The mixture A₃B₂C in a one-dimensional trap, with Gaussian forces

Three bosons A of mass 1, two bosons B of mass 1 and one particle C of mass 3 move in ℝ, each with p²/2m + ½mx² (ħ = ω = 1). A pair at distance r has V = −0.5 exp(−r²) for AA, V = exp(−r²) for AB, V = −exp(−r²) for AC, V = −0.5 exp(−r²) for BB and V = −0.5 exp(−r²) for BC. E is the ground-state energy.

Bounds, including those on the pairs' levels, are rounded outwards (lower ones down, upper ones up). The gap and its percentage come from the printed numbers.

The total mass is 3 + 2 + 3 = 8. Post's identity makes H − 1/2 a sum of pair terms ½wp² + ½kr² + V, with k = mm′/8 and w = (m + m′)²/(8mm′). Bazley's projection certifies their levels.
pair | number | k | w | √(wk) | first order | level ≥
AA | 3 | 1/8 | 1/2 | 0.2500 | 0.1250 − 0.2887 | −0.1997
AB | 6 | 1/8 | 1/2 | 0.2500 | 0.1250 + 0.5774 | 0.4803
AC | 3 | 3/8 | 2/3 | 0.5000 | 0.2500 − 0.6547 | −0.4661
BB | 1 | 1/8 | 1/2 | 0.2500 | 0.1250 − 0.2887 | −0.1997
BC | 2 | 3/8 | 2/3 | 0.5000 | 0.2500 − 0.3273 | −0.0948
So E ≥ 0.5 − 3 × 0.1997 + 6 × 0.4803 − 3 × 0.4661 − 0.1997 − 2 × 0.0948 = 0.9951.

The internal kinetic energy of A₃ and B₂ can be reshared, since any normalized mix of pᵢ − P/N, pⱼ − P′/N′ and two species' relative momentum is conjugate to r, with P and P′ their total momenta. A share s from N bosons of total mass M gives like pairs w = 4s/M, and n unlike pairs √w = Σ√(s(N − 1)²/Mn) + √((M + M′)²/8MM′n). A gives 0.43 (was 3/8) to AA, 0.17 (was 1/4) to AB and 0.4 (was 3/8) to AC; B gives 0.34 (was 3/8) to AB, 0.34 (was 1/4) to BB and 0.32 (was 3/8) to BC (0.46 s to optimize).
pair | w, rounded down | √(wk) | first order | level ≥
AA | 0.43 × 4/3 ≥ 0.57333 | 0.2677 | 0.1339 − 0.2821 | −0.1830
AB | [√(0.17 × 2/9) + √(0.34 × 1/12) + √(25/288)]² ≥ 0.43206 | 0.2324 | 0.1162 + 0.5914 | 0.4679
AC | [√(0.4 × 4/9) + √(1/6)]² ≥ 0.68870 | 0.5082 | 0.2541 − 0.6516 | −0.4587
BB | 0.34 × 2 ≥ 0.68000 | 0.2915 | 0.1458 − 0.2739 | −0.1612
BC | [√(0.32 × 1/4) + √(25/96)]² ≥ 0.62909 | 0.4857 | 0.2429 − 0.3300 | −0.1049
Now E ≥ 0.5 − 3 × 0.1830 + 6 × 0.4679 − 3 × 0.4587 − 0.1612 − 2 × 0.1049 = 1.0113.

From above take exp(−½Σar²), with a = 0.26 for AA, −0.019 for AB, 0.68 for AC, 0.28 for BB and 0.41 for BC. A pair has ⟨r²⟩ = (1/2)R and ⟨exp(−r²)⟩ = (1 + R)^(−1/2), where R is its resistance in a network of conductances a. Modes within A have stiffness 3 × 0.26 − 2 × 0.019 + 1 × 0.68 = 1.422 and within B have stiffness −3 × 0.019 + 2 × 0.28 + 1 × 0.41 = 0.913. Energies are rounded up.
pair | R | (1/4)a(1/m + 1/m′) | (1/4)kR | ⟨V⟩ | all such pairs
AA | 2/1.422 ≈ 1.406 | 0.1300 | 0.0440 | −0.3223 | −0.4449
AB | (2/3)/1.422 + (1/2)/0.913 + 1/0.4709 ≈ 3.140 | −0.0095 | 0.0982 | 0.4915 | 3.4812
AC | (2/3)/1.422 + 1/1.9076 ≈ 0.9930 | 0.2267 | 0.0931 | −0.7083 | −1.1655
BB | 2/0.913 ≈ 2.191 | 0.1400 | 0.0685 | −0.2799 | −0.0714
BC | (1/2)/0.913 + 1/0.6993 ≈ 1.978 | 0.1367 | 0.1855 | −0.2897 | 0.0650
With the centre of mass, E ≤ 2.3644.

So 1.0113 ≤ E ≤ 2.3644. The gap 1.3531 is 20% of the trial state's Σ|⟨V⟩| = 6.90, and resharing gained little. Gaussians of the unrounded widths overshoot the reshared levels by totals of 0.0198 for AA, 0.9372 for AB, 0.0507 for AC, 0.0274 for BB and 0.1604 for BC, leaving 0.1576 for the trial state's extra kinetic energy and rounding. Attraction wins, as E is below the free 3.

Changing only AB gives:
V for AB | A's share to AB | Post | reshared | upper
−exp(−r²) | 0.4 | −5.305 | −5.234 | −5.157
0.5 exp(−r²) | 0.07 | 0.266 | 0.362 | 0.778
2 exp(−r²) | 0.29 | 1.574 | 1.590 | 4.973